Free energy of the spin-½ XYZ model on the prismatic pentagonal lattice at T = 12

The infinite prismatic pentagonal lattice has sites A, B and C in each cell (x,y). The bonds are A–B, A–B(−1,0), A–C(0,−1), B–C, C–C(1,0) and their translates, where a bare letter means cell 0. Each site has Pauli matrices X, Y, Z, and H is the sum of −XᵢXⱼ − 2 YᵢYⱼ − 3 ZᵢZⱼ over bonds. Bound f = −T ln tr e^(−H/T) per site.

Bounds are rounded outwards (lower ones down, upper ones up). Gaps and their scale Δ come from the printed numbers, and Δ is rounded up.

Cover the lattice with copies of a tile of N sites. The product of their Gibbs states gives Nf ≤ −T ln tr e^(−H_tile/T) + ⟨cut bonds⟩ (Gibbs–Bogoliubov). For a lower bound, put bonds related by H's symmetries in one class, and divide each coupling in the tile by the share of its class that the tiles keep. H is then the mean of that tiling's symmetric images, and as f is concave in H, Nf is at least the scaled tile's free energy.

The tile 1 = A, 2 = B, 3 = C has these levels.
even number of ↓: on ↑↑↑, ↑↓↓, ↓↑↓, ↓↓↑, [−6, 1, 0, 1; 1, 0, −3, 0; 0, −3, 6, −3; 1, 0, −3, 0] gives −6.404, −1.822, 0, 8.226
odd number of ↓: on ↑↑↓, ↑↓↑, ↓↑↑, ↓↓↓, [0, −3, 0, 1; −3, 6, −3, 0; 0, −3, 0, 1; 1, 0, 1, −6] gives −6.404, −1.822, 0, 8.226
With them unrounded, the trace is 2e^(0.5337) + 2e^(0.152) + 2 + 2e^(−0.686) ≈ 8.746, and the cut bonds average zero, so f ≤ −8.6743. It lacks a class of bond, and so gives no lower bound.

These are the bounds from the most compact tiles found, with times that leave out that search.
N | bonds kept | f ≥ | f ≤ | time
3 | 2 of 5 | – | −8.6743 | <0.01 s
6 | 6 of 10 | −9.7361 | −8.8500 | 0.01 s
9 | 10 of 15 | −9.5776 | −8.9080 | 0.1 s

Now order the sites by y, then x, then letter. Give each a shield, a few earlier sites, and let h be its bonds to earlier sites. By strong subadditivity, f is at least the mean over sites of ⟨h⟩ − T[S(site and shield) − S(shield)]. Each term alone is at least −T ln λmax(R), where R is e^(−h/T) traced over the site.
A has the earlier neighbours B(−1,0), C(0,−1), and R has eigenvalues 2.000, 2.124, 2.268, 2.354. Its shield then grows by C(−1,0), C(1,−1), C(2,−1).
B has the earlier neighbour A, and R = 2.092. Its shield then grows by C(−1,0), C(1,−1), C(2,−1), C(3,−1).
C has the earlier neighbours B, C(−1,0), and R has eigenvalues 2.000, 2.124, 2.268, 2.354. Its shield then grows by C(2,−1), C(1,−1), C(3,−1).
So −4 ln(2.354 × 2.092 × 2.354) gives f ≥ −9.81. The Markov entropy decomposition instead minimizes that mean over density matrices that agree wherever their images under H's symmetries overlap, with shields grown to k sites. Its gap to the best tiling's f ≤ −8.9080 is given relative to Δ = 0.896, the most that the best lower bound lets f lie below −T ln 2.
k | unknown averages | f ≥ | gap/Δ | time
1 | 15 | −9.5202 | 68% | 0.1 s
2 | 15 | −9.3786 | 53% | 0.08 s
3 | 78 | −9.2170 | 34% | 0.1 s
4 | 264 | −9.2132 | 34% | 0.3 s
5 | 1260 | −9.2128 | 34% | 8 s

These are some uncertified averages in the density matrices that attain those bounds.
average | k = 1 | k = 2 | k = 5
⟨XX⟩ on A, B | 0.029 | 0.025 | 0.041
⟨YY⟩ on A, B | 0.143 | 0.118 | 0.143
⟨ZZ⟩ on A, B | 0.341 | 0.326 | 0.236
⟨XX⟩ on A, C(0,−1) | 0.024 | 0.030 | 0.040
⟨YY⟩ on A, C(0,−1) | 0.142 | 0.132 | 0.140
⟨ZZ⟩ on A, C(0,−1) | 0.357 | 0.326 | 0.234
⟨XX⟩ on C, C(1,0) | 0.023 | 0.037 | 0.040
⟨YY⟩ on C, C(1,0) | 0.142 | 0.142 | 0.140
⟨ZZ⟩ on C, C(1,0) | 0.360 | 0.294 | 0.234

With translations as the only lattice symmetry, k = 3 gives −9.2417. For comparison, the high-temperature series −T ln 2 − (35/3)T⁻¹ + 10T⁻² + (1421/18)T⁻³ is no bound. It is set beside the bounds on f here.
T | k = 3 ≥ | tiles ≤ | series
48 | −33.510 | −33.429 | −33.509
24 | −17.104 | −16.946 | −17.099
12 | −9.217 | −8.908 | −9.175
6 | −5.886 | −5.223 | −5.460
3 | −5.146 | −3.851 | −1.933